Two bosons on a ring with a sideways force

Two bosons (ħ = m = 1) move in the continuum on a ring of circumference 16, with −8 ≤ x ≤ 8, in the potential v(x) = −0.2 cos(πx/8). They have the softened dipolar repulsion w(r) = 1/(r² + 0.5625)^(3/2) along the chord r = (16/π)|sin(πΔx/16)|. E is the lowest level without flux. What does a flux Φ of half a quantum do?

Bounds, including those on w and one-particle levels, are rounded outwards (lower ones down, upper ones up). Gaps come from the printed numbers.

The lowest one-particle levels are:
Φ | orbital | free wavenumber | energy to first order in v | certified at least
0 | 1 | 0 | 0 + 0 | −0.118
0 | 2, 3 | ±(1/8)π | 0.077 + 0 ± 0 | 0.037, 0.145
0 | 4, 5 | ±(1/4)π | 0.308 + 0 ± 0 | 0.321, 0.331
½ | 1, 2 | ±(1/16)π | 0.019 + 0 ± 0.100 | −0.118, 0.033
Dropping w gives E ≥ −2 × 0.118 = −0.236, and w ≥ w(16/π) ≥ 0.007 raises that to −0.229.

A preliminary trial state gives E ≤ −0.05. Bazley's inequality w ≥ P[P(w + c)⁻¹P]⁻¹P − c holds for any projection P and shift c > 0. If P keeps the orbital products with energy under the cutoff −0.05 + c, all others stay at or above −0.05, and a finite matrix gives the bound. For the orbitals (1,1) alone, ⟨w⟩ ≈ 0.527 would become 1/6.288 − 0.05 ≈ 0.109 at c = 0.05. The cutoff 0 keeps (1,1) and (1,2), where 1/(w + 0.05) ≈ [[6.288, 0], [0, 6.620]]. From unrounded entries and orbital energies, H becomes [[−0.126, 0], [0, 0.022]], which gives −0.126. The best trial state's main configurations in the first eight orbitals have these uncertified weights.
orbitals | energy | in that matrix's lowest state | in the best trial state
(1,1) | −2 × 0.118 = −0.236 | 1.0000 | 0.5812
(1,3) | −0.118 + 0.145 = 0.027 | left out | 0.2340
(2,2) | 2 × 0.037 = 0.074 | left out | 0.1557
(1,5) | −0.118 + 0.331 = 0.213 | left out | 0.0097
(2,4) | 0.037 + 0.321 = 0.358 | left out | 0.0074
(3,3) | 2 × 0.145 = 0.290 | left out | 0.0045
(3,5) | 0.145 + 0.331 = 0.476 | left out | 0.0024
all others | – | under 0.0005 | 0.0051

Rayleigh–Ritz gives upper bounds, and gaps are relative to w's effect, 0.184.
c | cutoff | states | lower | upper | gap | time
0.05 | 0 | 2 | −0.13 | 0.30 | 234% | 40 ms
0.3 | 0.25 | 7 | −0.064 | −0.038 | 14% | 50 ms
1 | 0.95 | 21 | −0.0535 | −0.0482 | 2.9% | 60 ms
3 | 2.95 | 65 | −0.05173 | −0.05110 | 0.34% | 50 ms
10 | 9.95 | 211 | −0.051533 | −0.051512 | 0.011% | 0.13 s
At the fixed cutoff 2.95, c = 0.15 gives −0.05476, c = 1.5 gives −0.05216, c = 3 gives −0.05173 and c = 3.3 gives only the omitted states' 2.95 − 3.3 = −0.35. Altogether −0.051533 ≤ E ≤ −0.051512.

The same method encloses the other state.
state | bound without w | main orbitals and weight | lower | upper | minus E
lowest level at Φ = ½ | −0.236 | (1,1), 60% | −0.0461662 | −0.0461653 | [0.0053458, 0.0053677]
The flux raises the ground state by between 0.0053458 and 0.0053677.

Other repulsions give:
w | ground state at Φ = 0 | at Φ = ½ | shift
0.1/(r² + 0.5625)^(3/2) | [−0.18830, −0.18829] | [−0.18763, −0.18762] | [0.00066, 0.00068]
0.25/(r² + 0.5625)^(3/2) | [−0.13906, −0.13905] | [−0.13761, −0.13760] | [0.00144, 0.00146]
0.5/(r² + 0.5625)^(3/2) | [−0.09274, −0.09273] | [−0.08974, −0.08973] | [0.00299, 0.00301]
1.5/(r² + 0.5625)^(3/2) | [−0.02981, −0.02980] | [−0.02292, −0.02291] | [0.00688, 0.00690]